Sums of squares for the gap of a 4-state chain with a matrix-product ground state

On an infinite chain with the states |0⟩, |1⟩, |2⟩, |3⟩, Ω has amplitudes ⋯A(s₁)A(s₂)⋯, where
A(0) = [[1,0], [0,−1]]
A(1) = [[0,1], [3,0]]
A(2) = [[0,3], [2,0]]
A(3) = [[1,0], [0,2]]
In H = Σhᵢ, each h projects 2 adjacent sites on the kernel of their density matrix in Ω. Bound the bulk gap Δ.

All bounds are rounded outwards (lower ones down, upper ones up). The percentage width comes from the printed bounds, as does the factor after “at least”, which is rounded down.

The entries of A(s₁)A(s₂) give the 2-site states that occur in Ω:
(1,1): |00⟩ + |03⟩ + 3|11⟩ + 2|12⟩ + 9|21⟩ + 6|22⟩ + |30⟩ + |33⟩
(1,2): |01⟩ + 3|02⟩ − |10⟩ + 2|13⟩ − 3|20⟩ + 6|23⟩ + |31⟩ + 3|32⟩
(2,1): −3|01⟩ − 2|02⟩ + 3|10⟩ + 3|13⟩ + 2|20⟩ + 2|23⟩ + 6|31⟩ + 4|32⟩
(2,2): |00⟩ − 2|03⟩ + 3|11⟩ + 9|12⟩ + 2|21⟩ + 6|22⟩ − 2|30⟩ + 4|33⟩
They span 4 of 16 dimensions. Products of length 1 span all 2×2 matrices and 2 sites have exactly 4 zero-energy states. So on any longer stretch those differ only by their end indices, and Ω is the infinite chain's only one. The range of h, split into the parts P that it does not mix, is the orthogonal complement, spanned by these vectors:
P₁: |03⟩ − |30⟩; |00⟩ + |03⟩ − |11⟩ + |33⟩; |00⟩ + |03⟩ + |11⟩ − |22⟩ + |33⟩; 2|00⟩ − |03⟩ − |33⟩; |03⟩ + |11⟩ − |12⟩ − |21⟩ + |22⟩ + |33⟩; |00⟩ − 2|03⟩ − |11⟩ − 2|12⟩ + |21⟩ − 3|30⟩ + 2|33⟩
P₂: |01⟩ + |10⟩; |02⟩ + |20⟩; |01⟩ − |13⟩ + |31⟩; |20⟩ + |23⟩ − |32⟩; 2|01⟩ − 2|10⟩ + 2|13⟩ + |20⟩ − |23⟩ + |31⟩; |01⟩ − 2|02⟩ − |10⟩ + 2|20⟩ + |23⟩ − 2|31⟩ + 2|32⟩

The transfer map E(X) = ΣA(s)XA(s)ᵀ is [[2,10], [13,5]] on X₁₁,X₂₂ and [[1,9], [9,1]] on X₁₂,X₂₁. From (x + 8)²(x − 10)(x − 15) = 0 its top eigenvalue is λ = 15, with left eigenvector L = diag(1, 1) and right R = diag(10, 13). The next in modulus is 10, so the correlation length is 2.47.

One site has density matrix [[23,0,0,−16], [0,103,99,0], [0,99,157,0], [−16,0,0,62]]/345. A single mode Σₓe^(ikx)(Oₓ − ⟨O⟩)Ω is orthogonal to Ω, so Δ is at most its energy f/S, where f and S are the Fourier sums over all x of ⟨O₀†HOₓ⟩ and of the connected Cₓ = ⟨O₀†Oₓ⟩. Cₓ and S come from unrounded values. The 9 best distinct bounds from the |s⟩⟨t|, with k the best multiple of π/2 or π/3 for each O:
O | ⟨O⟩ | C₀, C₁, C₂ | f | k | S | Δ ≤
|1⟩⟨0| | 0 | 1/15, −103/5175, 0.00667 | 0.07025 − 0.03560 cos k | π | 0.1418 | 0.747
|1⟩⟨1| | 103/345 | 0.209, −0.0491, 0.0262 | 0.2474 + 0.01548 cos k | π | 0.4200 | 0.553
|1⟩⟨3| | 0 | 62/345, 206/5175, 0.0242 | 0.1900 + 0.05797 cos k | 0 | 0.4095 | 0.606
|2⟩⟨0| | 0 | 1/15, −157/5175, 0.0140 | 0.0525 − 0.0271 cos k | π | 0.191 | 0.417
|2⟩⟨2| | 157/345 | 0.248, −0.0471, 0.0251 | 0.2927 + 0.001845 cos k | π | 0.4498 | 0.647
|2⟩⟨3| | 0 | 62/345, 314/5175, 0.0472 | 0.140 + 0.0376 cos k | 0 | 0.570 | 0.312
|3⟩⟨0| | −16/345 | 0.0645, 26/2645, −0.00524 | 0.0783 + 0.0552 cos k | 2π/3 | 0.0654 | 0.776
|3⟩⟨1| | 0 | 103/345, 206/5175, 0.0242 | 0.3541 − 0.02712 cos k | 0 | 0.5283 | 0.619
|3⟩⟨2| | 0 | 157/345, 314/5175, 0.0472 | 0.540 − 0.0905 cos k | 0 | 0.845 | 0.532
Optimizing a plane wave of one tensor B that replaces the A's on 1, 2, 3, 4 sites (12, 48, 192, 768 parameters, 4 s) gives Δ ≤ 0.0711, 0.0708, 0.0707, 0.0707 at k = 0.

Lower bounds. Let εₘ be the least nonzero level of m consecutive terms with open ends. Terms more than 1 apart commute, so their products are ≥ 0, and ‖h‖ ≤ 1. Squaring the block and adding its translates, as Knabe did, then gives Δ ≥ (mεₘ − 1)/(m − 1), which no length below makes positive. Gosset and Mozgunov's weights j(m + 1 − j) on the terms give (25/21)(ε₄ − 1/5) at m = 4. More flexibly, a semidefinite program makes Σᵢⱼhᵢhⱼ/(m − |i − j|) − γΣhᵢ/m + Y⊗1 − 1⊗Y ≥ 0 on the block, where Y acts on the excited states of m − 1 terms, within each class of strings that they connect. Over all translates Y cancels and only distant products are missing, so H² ≥ γH and Δ ≥ γ.
m | largest matrix | εₘ ≥ | Gosset–Mozgunov | unknowns in Y | γ | seconds
2 | 32 | 0.3723 | none | 42 | 0.0477 | 0.04
3 | 128 | 0.2903 | none | 930 | 0.0627 | 0.9
4 | 512 | 0.2128 | 8/525 | – | not run | 0.4

What mattered at m = 3. Each version of that inequality is limited by a worst block state (uncertified), whose products at distance 0, 1, … add up to about the best γ, in units of its energy. With Y = 0 it has 25, 50, 25% of its energy on successive terms, whereas Y forces equal shares.
version | % of its energy in the leading parts of h | products by distance | γ
Y = 0 | P₁: 56, P₂: 44 | 1.000, −1.066, 0.006 | none
no products beyond distance 1 | P₁: 56, P₂: 44 | 1.0000, −0.9491 | 0.0508
full | P₁: 56, P₂: 44 | 1.0000, −0.9404, 0.0032 | 0.0627
The best trial state puts 51, 49% of its energy in P₁, P₂.

So 0.0627 ≤ Δ ≤ 0.0707, a width of 11% of the upper bound. The level ε₄ exceeds Δ by a factor of at least 3.0. A ring of 7 sites has gap 0.0680 (uncertified).